Extended Bose–Hubbard model on the zigzag chain at filling 1

Each site of the infinite zigzag chain (short bonds join i to i + 1, and long bonds i to i + 2) holds any number of bosons, n = b†b. A site has 2 short bonds and 2 long bonds.
H = −Σ_short K_ij − 0.1 Σ_long K_ij + 3 Σ_short n_i n_j + 0.3 Σ_long n_i n_j + Σ u_i, with K_ij = b_i†b_j + h.c. and u = 10n(n − 1).
Bound e, the lowest energy per site at mean density ⟨n⟩ = 1.

Bounds and percentage ranges are rounded outwards (lower ends down, upper ends up). Gaps and other percentages come from the printed numbers.

Anderson's bound writes H as a sum of overlapping cluster Hamiltonians h, each at least its lowest level. A chemical potential handles the density: replacing u by v = u − 7.5n shifts e by −7.5. Each h conserves N = Σ n, so small N can be diagonalized (levels at or near the minimum are rounded down, to certified floors). For the tail of large N, h is bounded by a sum of one-site floors, since ±K_ij ≤ n_i + n_j, and n_i n_j ≥ 0.
A short bond has h = −K₁₂ + 3n₁n₂ + (5/11)(v₁ + v₂). On |1, 1⟩, |2, 0⟩ (symmetrized) it is [−42/11, −2; −2, 25/11]. For N = 0…2 the lowest levels are 0, −4.4091, −4.41619. For whole n the floor is (50/11)n² − (197/22)n ≥ 4.6n − 991/110 on each end, so h ≥ 4.6N − 991/55, which is at least −4.21819 from N = 3 on.
A long bond has 0.1 times the h of a short bond.
So e ≥ 7.5 − 4.41619 − 0.44162 ≥ 2.6421.

For the star of bonds around a site, let h be 0.82u − 10.74n at the centre, plus the mean of 0.16u − 3.5n − K + 3n n_centre over its 2 short neighbours, plus the mean of 0.02u − 0.3n − 0.1K + 0.3n n_centre over its 2 long neighbours. For N = 0…7 the lowest levels are 0, −10.7957, −11.2707, −11.5232, −11.52603, −11.5252, −11.3298, −11.1282, and none is below −10.7351 from there to N = 19. For whole n the floor is 8.2n² − 20.04n ≥ n − 12.84 on the centre, 0.8n² − 3.05n ≥ n − 4.95 on each of 2 tips and 0.1n² − 0.3n ≥ n − 4.2 on each of 2 tips, so h ≥ N − 31.14, which is at least −11.14 from N = 20 on. The stars add up to H with u replaced by u − 14.54n, so e ≥ 14.54 − 11.52603 ≥ 3.0139.

Trial states bound e from above. The best Gutzwiller product of one-site states that was found has n = 1. On-site energy 0, neighbours' interaction 3.3 and hopping 0 give e ≤ 3.3000. Products of clusters of 2 sites, holding 1/2 of the short bonds, give 3.1840. A pair gas starts from n = 1 everywhere, with energy 3.3. Exciting a bond to (|2, 0⟩ + |0, 2⟩)/√2 costs Δ = 17 and 19.7, with matrix element τ = 2 and 0.2 on short and long bonds. Let ψ be the square root of a distribution that excites disjoint bonds with weight y² each, y = 0.11 and 0.0097. As ψ ≥ 0 and no off-diagonal element of H is positive, other hops can be dropped, and a bond that is excited with probability w adds at most w(Δ − 2τ/y). The monomer–dimer recursion gives w ≥ 0.01167 and 0.00008971. With 1 and 1 bonds per site that adds at most −0.2279, so e ≤ 3.0721. Matrix-product states of bond dimension 2, 4, 8 and 12 give 3.1768, 3.0532, 3.0532 and 3.0532.

In the table, a cluster's bonds first have equal weights within a class, each with its share of its ends. Then each u, n, K_ij and n_i n_j gets its own weight. The chemical potential is optimized for every entry. Sectors up to the listed N (lower for a row's smaller clusters) are certified one by one, on symmetric states, which hold the lowest level by Perron–Frobenius. A double star is a bond and every bond that touches it. A star's rim is the bonds among its tips. 'With all neighbours' adds every adjacent site, and all bonds among them. An asterisk means that the tail's floor is reached, so a higher N could do better. Gaps from the reweighted bounds to 3.0532 are relative to T = 0.502, the size of the hopping energy in the matrix-product state.
clusters | sites | N ≤ | states in the largest sector | e ≥ (equal) | e ≥ (reweighted) | gap | seconds
bonds | 2, 2 | 24 | 13 | 2.6421 | 2.6421 | 82% | 0.2
triangles | 3 | 6 | 16 | 2.9253 | 2.9608 | 18% | 0.1
two triangles on one bond | 4 | 12 | 231 | 2.9796 | 3.0318 | 4.3% | 1
stars | 5 | 19 | 2640 | 2.9529 | 3.0152* | 7.6% | 5
stars with their rims | 5 | 19 | 4455 | 2.9989 | 3.0468* | 1.3% | 7
6 consecutive sites | 6 | 23 | 49140 | 3.0098 | 3.0503* | 0.58% | 170
double stars | 6, 7 | 19 | 88660 | 2.9948* | 3.0466* | 1.3% | 280
triangles with all neighbours | 7 | 19 | 88660 | 3.0170 | 3.0499* | 0.66% | 170
bonds with all neighbours | 6, 7 | 19 | 88660 | 3.0138 | 3.0498* | 0.68% | 200
8 consecutive sites | 8 | 17 | 173052 | 3.0222 | 3.0474* | 1.2% | 280

For the 6 consecutive sites, leaving the weights of n, of u or of the bonds unoptimized gives 3.0434, 3.0179 or 3.0299. With all weights free, also making equivalent sites agree on every P(n) up to n = 4 gives 3.0509. Thus 3.0509 ≤ e ≤ 3.0532, and the Gutzwiller bound is too high by 49% to 50% of T.

With the hopping scaled by s, using reweighted stars with their rims:
s | e ≥ | Gutzwiller e ≤ | its largest |⟨b⟩|
1/4 | 3.2848 | 3.3000 | 0
1/2 | 3.2385 | 3.3000 | 0
3/4 | 3.1598 (limited by the tail) | 3.3000 | 0
5/4 | 2.8972 | 3.3000 | 0
3/2 | 2.7093 | 3.3000 | 0
2 | 2.2175 | 3.1218 | 0.57
As e is concave in s, the true hopping energy at s = 1 is at least (2.8972 − 3.0532)/0.25 = −0.624 and at most (3.0532 − 3.1598)/0.25 = −0.4264.